A sum of squares for the transverse-field Ising model on a square pyramid

Each site has a spin ½ with Pauli matrices X, Y, Z, and a string is a product of these. Enclose the lowest eigenvalue E₀ of
  (a) H = −2Z₁Z₂ − 2Z₁Z₄ − Z₁Z₅ − 2Z₂Z₃ − Z₂Z₅ − 2Z₃Z₄ − Z₃Z₅ − Z₄Z₅ − 2X₁ − 2X₂ − 2X₃ − 2X₄ − 3X₅
  (b) H = −2Z₁Z₂ − 2Z₁Z₄ − Z₁Z₅ − 2Z₂Z₃ − Z₂Z₅ − 2Z₃Z₄ − Z₃Z₅ − Z₄Z₅ − 3X₁ − 3X₂ − 3X₃ − 3X₄ − 4X₅

Bounds are rounded outwards (lower ones down, upper ones up). Unless stated otherwise, percentages come from the rounded numbers as printed.

(a) Giving each term its own lowest eigenvalue, E₀ ≥ −23. The aim is to write the energy as a constant plus squares A†A, whose means cannot be negative. H is unchanged by the site permutations (1 2 3 4) and (1 3). Average the ground state over the group that these generate, and write ≃ between operators that then have equal means. Then H ≃ −8Z₁Z₂ − 4Z₁Z₅ − 8X₁ − 3X₅. In A†A, two strings with real coefficients leave a cross term only if they commute, and a relative factor i reverses that. Take
  A₁ = 5 − 2Z₁Z₂ − 2Z₁Z₄ − 3X₁ − Z₁Z₃
    A₁² = 43 − 20Z₁Z₂ − 20Z₁Z₄ − 30X₁ − 10Z₁Z₃ + 8Z₂Z₄ + 4Z₂Z₃ + 4Z₃Z₄ ≃ 43 − 32Z₁Z₂ − 30X₁ − 2Z₁Z₃
  A₂ = 9 + 2Z₁Z₅ − 5Z₂Z₅ − 2Z₃Z₅ − 3Z₄Z₅ − 6X₅ − iY₁Z₅ + iY₂Z₅
    A₂†A₂ = 161 + 36Z₁Z₅ − 90Z₂Z₅ − 36Z₃Z₅ − 54Z₄Z₅ − 108X₅ − 20Z₁Z₂ − 8Z₁Z₃ − 12Z₁Z₄ − 4X₁ + 20Z₂Z₃ + 30Z₂Z₄ − 10X₂ + 12Z₃Z₄ + 12Y₁Y₅ − 12Y₂Y₅ − 2Y₁Y₂ ≃ 161 − 144Z₁Z₅ − 108X₅ + 22Z₁Z₃ − 14X₁ − 2Y₁Y₂
Let W = 9A₁² + A₂†A₂, and compare it with the energy term by term:
operator | coefficient in W | in 36H
Z₁Z₂ | 9·(−32) = −288 | −288
Z₁Z₅ | −144 | −144
X₁ | 9·(−30) − 14 = −284 | −288
X₅ | −108 | −108
Z₁Z₃ | 9·(−2) + 22 = 4 | 0
Y₁Y₂ | −2 | 0
1 | 9·43 + 161 = 548 | 0
So 36H ≃ W − 548 − 4X₁ − 4Z₁Z₃ + 2Y₁Y₂. As ⟨W⟩ ≥ 0 and no string's mean exceeds 1 in size, E₀ ≥ (−548 − 4 − 4 − 2)/36 = −31/2 = −15.5.

For an upper bound, take these blocks side by side (unnormalized, with Z = 1 on ↑):
  4|↑⟩ + |↓⟩ on site 1, with ⟨X₁⟩ = 8/17, ⟨Z₁⟩ = 15/17
  4|↑⟩ + |↓⟩ on site 2, with ⟨X₂⟩ = 8/17, ⟨Z₂⟩ = 15/17
  4|↑⟩ + |↓⟩ on site 3, with ⟨X₃⟩ = 8/17, ⟨Z₃⟩ = 15/17
  4|↑⟩ + |↓⟩ on site 4, with ⟨X₄⟩ = 8/17, ⟨Z₄⟩ = 15/17
  3|↑⟩ + |↓⟩ on site 5, with ⟨X₅⟩ = 3/5, ⟨Z₅⟩ = 4/5
A term's mean is the product of its parts' means in the blocks. This gives ⟨H⟩ = −2·(15/17)·(15/17) − 2·(15/17)·(15/17) − (15/17)·(4/5) − 2·(15/17)·(15/17) − (15/17)·(4/5) − 2·(15/17)·(15/17) − (15/17)·(4/5) − (15/17)·(4/5) − 2·(8/17) − 2·(8/17) − 2·(8/17) − 2·(8/17) − 3·(3/5) ≤ −14.6166.

Hence −15.5 ≤ E₀ ≤ −14.6166, a gap of 6.0% of the trial energy's depth below the spectrum's mean (at 0). Numerically (uncertified) E₀ ≈ −14.9231, so the lower bound has 65% of the slack. Of the unrounded lower bound's slack in the ground state, in shares rounded to add up, the squares in turn hold 64%, 14%, and the leftover terms 22%.

(b) Term by term, E₀ ≥ −28. Average as before. Then H ≃ −8Z₁Z₂ − 4Z₁Z₅ − 12X₁ − 4X₅. Take
  A₁ = 9 − 3Z₁Z₄ − 3Z₃Z₄ − 8X₄ + iY₁Z₅ + iY₂Z₅ + iY₃Z₅ − iY₄Z₅ − Z₂Z₄
    A₁†A₁ = 168 − 54Z₁Z₄ − 54Z₃Z₄ − 144X₄ − 18Z₂Z₄ + 18Z₁Z₃ − 6X₁Z₄Z₅ + 6Z₁X₄Z₅ + 6Z₁Z₂ − 6X₃Z₄Z₅ + 6Z₃X₄Z₅ + 6Z₂Z₃ − 16Z₄Z₅ + 2Y₁Y₂ + 2Y₁Y₃ − 2Y₁Y₄ + 2Y₂Y₃ − 2Y₂Y₄ − 2X₂Z₄Z₅ − 2Y₃Y₄ + 2Z₂X₄Z₅ ≃ 168 − 96Z₁Z₂ − 144X₁ − 16Z₁Z₅
  A₂ = 2Z₄ − 4Z₅ + 3iY₅
    A₂†A₂ = 29 − 16Z₄Z₅ − 24X₅ ≃ 29 − 16Z₁Z₅ − 24X₅
Let W = A₁†A₁ + 2A₂†A₂:
operator | in W | in 12H
Z₁Z₂ | −96 | −96
Z₁Z₅ | −16 + 2·(−16) = −48 | −48
X₁ | −144 | −144
X₅ | 2·(−24) = −48 | −48
1 | 168 + 2·29 = 226 | 0
So 12H ≃ W − 226. As ⟨W⟩ ≥ 0, E₀ ≥ −113/6 ≥ −18.8334.

For an upper bound, take these blocks side by side:
  |↑↑⟩ + 2|↑↓⟩ + 2|↓↑⟩ + 6|↓↓⟩ on sites 1 and 4, with ⟨X₁⟩ = ⟨X₄⟩ = 28/45, ⟨Z₁⟩ = ⟨Z₄⟩ = −7/9, ⟨Z₁Z₄⟩ = 29/45
  |↑↑⟩ + 2|↑↓⟩ + 2|↓↑⟩ + 6|↓↓⟩ on sites 2 and 3, with ⟨X₂⟩ = ⟨X₃⟩ = 28/45, ⟨Z₂⟩ = ⟨Z₃⟩ = −7/9, ⟨Z₂Z₃⟩ = 29/45
  |↑⟩ + 2|↓⟩ on site 5, with ⟨X₅⟩ = 4/5, ⟨Z₅⟩ = −3/5
This gives ⟨H⟩ = −2·(−7/9)·(−7/9) − 2·(29/45) − (−7/9)·(−3/5) − 2·(29/45) − (−7/9)·(−3/5) − 2·(−7/9)·(−7/9) − (−7/9)·(−3/5) − (−7/9)·(−3/5) − 3·(28/45) − 3·(28/45) − 3·(28/45) − 3·(28/45) − 4·(4/5) = −1420/81 ≤ −17.5308.

Hence −18.8334 ≤ E₀ ≤ −17.5308, a gap of 7.4% of the trial energy's depth below the spectrum's mean (at 0). Numerically E₀ ≈ −18.3338, so the upper bound has 62% of the slack. The squares hold 31%, 69%.